11 repelling beads joined by 13 springs into two beads bridged by strands of 1, 2, 5 and 5 springs

Classical beads a to k move in three dimensions. Each of the springs ab, ag, bc, cd, ce, ck, de, df, dh, fg, hi, ij, jk has the energy r²/2, and each of the 55 pairs of beads adds 1/r, r being their distance. Springs can cross. Enclose the lowest energy E₀.

Bounds are rounded outwards (lower ones down, upper ones up), the best c down, and energies in other dimensions up. Gaps come from the printed bounds.

For any w > 0, 1/r ≥ m(w) − wr²/2 with m = (3/2)w^(1/3), and equality at w = 1/r³. Giving each pair a weight w leaves Σ m(w) plus a quadratic form in the positions, with the matrix Ω = L − L(w), where L is the springs' graph Laplacian and L(w) that of the weights. So Ω ⪰ 0 proves E₀ ≥ Σ m(w).

Equal weights. The degrees are 2, 2, 4, 4, 2, 2, 2, 2, 2, 2, 2, and det(λ − L) = λ(λ − 1)²(λ² − 3λ + 1)(λ² − 5λ + 5)(λ² − 7λ + 11)(λ² − 9λ + 19). Its lowest nonzero root, 0.382, must cover the eigenvalue 11w of L(w), so w = 0.03472 (rounded down) and E₀ ≥ 26.91.

Paths. There are 13, 18, 16, 6, 2 pairs at graph distances D = 1, 2, 3, 4, 5. Try w = c/D³. By Cauchy–Schwarz a pair's r² is at most D times the sum of r² along a shortest path, so it loads each spring there by c/D², shared equally among such paths. The loads, divided by c, are
bc ck df dh: 1 + 4/4 + (11/2)/9 + 3/16 + 1/25 = 2.8386
cd: 1 + 4/4 + 5/9 + 2/16 + (2/3)/25 = 2.7072
ab fg hi jk: 1 + 2/4 + (7/2)/9 + 2/16 + 1/25 = 2.0539
ag ij: 1 + 2/4 + (3/2)/9 + 1/16 + (2/3)/25 = 1.7558
ce de: 1 + 2/4 + 2/9 = 1.7222
Loads up to 1 keep Ω ⪰ 0, so c ≈ 0.3523. The unrounded c gives m ≈ 1.0594, 0.5297, 0.3531, 0.2648, 0.2119 and E₀ ≥ 30.96. Testing Ω directly allows c = 0.4561, for 33.75.

Free weights. E is convex in the Gram matrix of the beads, so its minimum in 10 dimensions is easy to find, and its unrounded distances give the best w, here rounded down.
pairs | D | r | w | m
ab fg hi jk | 1 | 1.304 | 0.45 | 1.14946
ag ij | 1 | 1.238 | 0.526 | 1.21084
bc ck df dh | 1 | 1.542 | 0.272 | 0.97188
cd | 1 | 1.387 | 0.374 | 1.08072
ce de | 1 | 1.159 | 0.642 | 1.29401
ac cj dg di | 2 | 2.631 | 0.0548 | 0.56975
af bg hj ik | 2 | 2.157 | 0.0995 | 0.69508
bd cf ch dk | 2 | 2.384 | 0.0737 | 0.62890
be ef eh ek | 2 | 2.247 | 0.0881 | 0.66745
bk fh | 2 | 2.836 | 0.0438 | 0.52875
ad cg ci dj | 3 | 2.939 | 0.0393 | 0.50998
ae eg ei ej | 3 | 3.048 | 0.0353 | 0.49206
ak bj fi gh | 3 | 4.027 | 0.0153 | 0.37238
bf hk | 3 | 2.385 | 0.0737 | 0.62890
bh fk | 3 | 3.706 | 0.0196 | 0.40443
ah bi fj gk | 4 | 4.379 | 0.0119 | 0.34246
aj gi | 4 | 5.119 | 0.00745 | 0.29296
ai gj | 5 | 5.267 | 0.00684 | 0.28474
Ω has the diagonal 0.754, 0.852, 2.104, 2.104, 0.222, 0.852, 0.754, 0.852, 0.754, 0.754, 0.852, and exact elimination finds only the positive pivots 0.754, 0.451, 1.05, 1.87, 0.04, 0.400, 0.002, 0.169, 0.008, 0.007. So E₀ ≥ 35.967. Weights of 14 digits (<0.01 s) give 35.983860, and with the best of 150 descents in 3D,
35.983860 ≤ E₀ ≤ 35.983861.

Relative to the upper bound, the gap is 25% with equal weights, 14% with paths, 6.2% with the best c and under 0.0001% with free weights. The relaxed optimum spans 3 dimensions (numerically), with Σx² = 34.3, 8.18, 2.05 along its principal axes. The best energies found in 1D (53.3666) and in 2D (36.3907) obey the same bound.